Uncertainty principles compared for a sextic potential on the half-line

A particle on the half-line x > 0, with ψ(0) = 0, has H = −d²/dx² + V with V = 4x⁶ (ħ²/2m = 1). E₀ is its lowest energy. Find which inequalities for the kinetic energy T bound E₀, and how well.

Bounds are rounded outwards (lower ones down, upper ones up). Gaps and percentages come from the rounded numbers as printed.

Writing ψ = xf(x) makes f a radial function in 3 dimensions, with ∇²f = f″ + 2f′/x and weight x².

The radial field x^q has divergence (q + 2)x^(q − 1), so Cauchy–Schwarz gives 4T⟨x^(2q)⟩ ≥ (q + 2)²⟨x^(q − 1)⟩². The power means ⟨x^k⟩^(1/k) grow with k.

Hardy, q = −1. T ≥ (1/4)⟨1/x²⟩, so H ≥ U = 4x⁶ + 1/(4x²), and
  x²(U − 7/8) = 4x⁸ − 7x²/8 + 1/4 = 4(x⁴ − 3/20)² + (6/5)(x² − 35/96)² + 19/38400 ≥ 0
gives E₀ ≥ 7/8 > 0.87.

Coulomb, q = 0. With s = 1/⟨1/x⟩, T ≥ 1/s², while ⟨x⁶⟩ ≥ s⁶. So ⟨H⟩ ≥ F = 4s⁶ + 1/s², and
  s²(F − 12/5) = 4s⁸ − 12s²/5 + 1 = (s² − 1/2)²(4s⁴ + 4s² + 11/5) + (4/5)(s² − 3/4)² ≥ 0
gives E₀ ≥ 12/5 = 2.4.

Heisenberg, q = 1. With s = √⟨x²⟩, T ≥ 9/(4s²), while ⟨x⁶⟩ ≥ s⁶. So ⟨H⟩ ≥ F = 4s⁶ + 9/(4s²), and
  s²(F − 9/2) = 4s⁸ − 9s²/2 + 9/4 = (s² − 2/3)²(4s⁴ + 16s²/3 + 179/36) + (13/36)(s² − 1/3)² ≥ 0
gives E₀ ≥ 9/2 = 4.5.

Upper bound. The mean energy of any trial state is at least E₀. The state f = e^(−ax²/2) has ⟨xⁿ⁺²⟩/⟨xⁿ⟩ = (n + 3)/(2a), and kinetic energy 3a/2. So ⟨H⟩ = 3a/2 + 105/(2a³), which has a minimum near a = 3.20, and a = 3 gives E₀ ≤ 9/2 + 35/18 = 58/9 < 6.45.

A more flexible state does better. Take f = (1 + 3x²/2)φ with φ = e^(−9x²/4), so that f′/φ = −27x³/4 − 3x/2. Averaging over the normalized φ², ⟨xⁿ⁺²⟩/⟨xⁿ⟩ = (n + 3)/9, so ⟨x²⟩ = 1/3, ⟨x⁴⟩ = 5/27, ⟨x⁶⟩ = 35/243, ⟨x⁸⟩ = 35/243 and ⟨x¹⁰⟩ = 385/2187. Then
  norm = ⟨9x⁴/4 + 3x² + 1⟩ = 5/12 + 1 + 1 = 29/12
  kinetic = ⟨729x⁶/16 + 81x⁴/4 + 9x²/4⟩ = 105/16 + 15/4 + 3/4 = 177/16
  potential = ⟨9x¹⁰ + 12x⁸ + 4x⁶⟩ = 385/243 + 140/81 + 140/243 = 35/9
and E₀ ≤ (177/16 + 35/9)/(29/12) = 2153/348 < 6.19.

So 4.50 ≤ E₀ ≤ 6.19, a gap of 28% of the zero-point energy. Numerically (uncertified) E₀ ≈ 6.136. On the same scale the lower bounds 0.87, 2.40 and 4.50 miss it by 86%, 61% and 27%, and the upper bounds 6.45 and 6.19 by 5.1% and 0.88%.